Sturmian bounds for H₆⁵⁺ as a piece of the triangular lattice

Nuclei 1–6, each of charge 1, are fixed in the xy plane at (0,1), (0,3), (1,0), (1,2), (2,1) and (2,3), with x in units of 1.25 and y in units of 1.25√3. An electron in ℝ³, at distances r₁, …, r₆ from them, has H = −½Δ − 1/r₁ − … − 1/r₆ in atomic units. We enclose its ground energy E.

Bounds are rounded outwards (lower ones down, upper ones up), and the ratios Mv/v up for E's lower bound and down for its upper one. Gaps and percentages of −E come from the printed bounds.

The point group C₂v makes the sites within {1,5} and {2,6} equivalent. The table gives the distances Rᵢⱼ, the potential of the other charges Zⱼ, and ⟨H⟩ (rounded up) in each nucleus's own 1s orbital. Distances, overlaps and matrices are shown rounded, but used unrounded.
site | to 1 | to 2 | to 3 | to 4 | to 5 | to 6 | Σ Zⱼ/Rᵢⱼ | 1s energy
1 | 0 | 4.33 | 2.5 | 2.5 | 2.5 | 5 | 1.63 | −2.10
2 | 4.33 | 0 | 6.61 | 2.5 | 5 | 2.5 | 1.38 | −1.86
3 | 2.5 | 6.61 | 0 | 4.33 | 2.5 | 6.61 | 1.33 | −1.81
4 | 2.5 | 2.5 | 4.33 | 0 | 2.5 | 2.5 | 1.83 | −2.29
Site 4 gives E ≤ −2.29, and merging all 6 units of charge gives E ≥ −18.

In the inner product of −½Δ + k²/2, k/rᵢ = Σₙ Pᵢₙ/n, where Pᵢₙ projects on the n² Sturmians of shell n about site i (hydrogen orbitals, all with exponent k). So H ≥ −k²/2 exactly when K = Σ ZᵢPᵢₙ/n is at most k (Birman–Schwinger). Past shell N, replacing 1/n by 1/(N+1) raises K and gives a lower bound on E, while replacing it by 0 gives an upper bound. As Σₙ Pᵢₙ = 1, either leaves a finite matrix.

For N = 1, K ≤ 3 + ½Σ ZᵢPᵢ₁, and that sum's nonzero eigenvalues are those of Mᵢⱼ = S(Rᵢⱼ)Zⱼ, with the overlap S(R) = (1+kR)e^(−kR). For a positive v, the top one lies between the least and greatest (Mv)ᵢ/vᵢ (Collatz–Wielandt). At k = 3.55, S(2.5) = 0.0014 and the rest are under 0.0005. With v = 1 the greatest ratio is 1.006. So K ≤ 3 + 1.006/2 ≤ 3.55, and E ≥ −6.30125.
For the upper bound, K ≥ Σ ZᵢPᵢ₁. At k = 1.38, S(2.5) = 0.141, S(4.33) = 0.018, S(5) = 0.0080 and S(6.61) = 0.0011. Here are M, with its columns summed over equivalent sites, and a v:
M | 1,5 | 2,6 | 3 | 4 | v | Mv/v
1 | 1.141 | 0.026 | 0.141 | 0.141 | 3 | 1.393
2 | 0.026 | 1.141 | 0.001 | 0.141 | 2 | 1.392
3 | 0.283 | 0.002 | 1 | 0.018 | 2 | 1.452
4 | 0.283 | 0.283 | 0.018 | 1 | 3 | 1.482
So K reaches 1.392 ≥ 1.38, and E ≤ −0.9522.

More shells, with k tuned, give these bounds in interval arithmetic. Only functions invariant under C₂v are needed, as the ground state is positive.
N | functions | tail 6/(N+1) | lower | upper | gap/(−E) | time
1 | 4 | 3 | −6.14 | −0.98 | 215% | 20 ms
2 | 14 | 2 | −3.62 | −1.39 | 93% | 20 ms
3 | 34 | 3/2 | −2.79 | −1.78 | 42% | 20 ms
4 | 66 | 6/5 | −2.55 | −2.07 | 20% | 20 ms
6 | 180 | 6/7 | −2.44 | −2.33 | 4.6% | 50 ms
8 | 380 | 2/3 | −2.419 | −2.387 | 1.3% | 0.1 s
12 | 1134 | 6/13 | −2.4112 | −2.4024 | 0.37% | 1.1 s
14 | 1736 | 2/5 | −2.4101 | −2.4044 | 0.24% | 2.9 s
From N = 8 to 14 the gap falls like N^−3.1. The upper bound passes site 4's −2.29 by N = 6. An uncertified Ritz calculation in 294 Gaussians gives −2.4080.

A cut only misprices the weight beyond it. Here, uncertified, are the N = 14 trial state's weights ⟨Pᵢₙ⟩ in percent, the Gaussians' ⟨1/rᵢ⟩ = −∂E/∂Zᵢ, and the same derivative of the N = 2 lower bound.
site | n=1 | 2 | 3 | 4 | 5 | 6 | n>6 | ⟨1/rᵢ⟩ | at N=2
1 | 14.6 | 21.3 | 27.2 | 21.9 | 8.6 | 2.9 | 3.5 | 0.568 | 1.25
2 | 2.0 | 5.8 | 15.4 | 24.5 | 22.6 | 14.3 | 15.4 | 0.333 | 0.981
3 | 1.6 | 5.4 | 14.7 | 23.3 | 20.8 | 13.5 | 20.7 | 0.321 | 1.04
4 | 37.4 | 27.6 | 18.5 | 11.0 | 3.2 | 0.6 | 1.7 | 0.819 | 1.36
So ⟨−½Δ⟩ ≈ −2.408 + 2×0.568 + 2×0.333 + 0.321 + 0.819 ≈ 0.53. Cutting only some sites from 8 shells to 2 drops the lower bound from −2.419 to −2.874 for {2,6} (19% of −E), −2.669 for {1,5} (10%), −2.621 for {3} (8.4%) and −2.460 for {4} (1.7%).

Taking one nucleus away, with the others fixed, releases its repulsion less the rise in E:
removed | N | new E | repulsion lost | net energy released
1 | 10 | [−1.997, −1.981] | [1.6309, 1.6310] | [1.201, 1.224]
2 | 10 | [−2.131, −2.119] | [1.3821, 1.3822] | [1.091, 1.109]
3 | 16 | [−2.1374, −2.1347] | [1.3333, 1.3334] | [1.0579, 1.0664]
4 | 12 | [−1.896, −1.884] | [1.8309, 1.8310] | [1.304, 1.323]
Losing nucleus 4 provably releases most among these.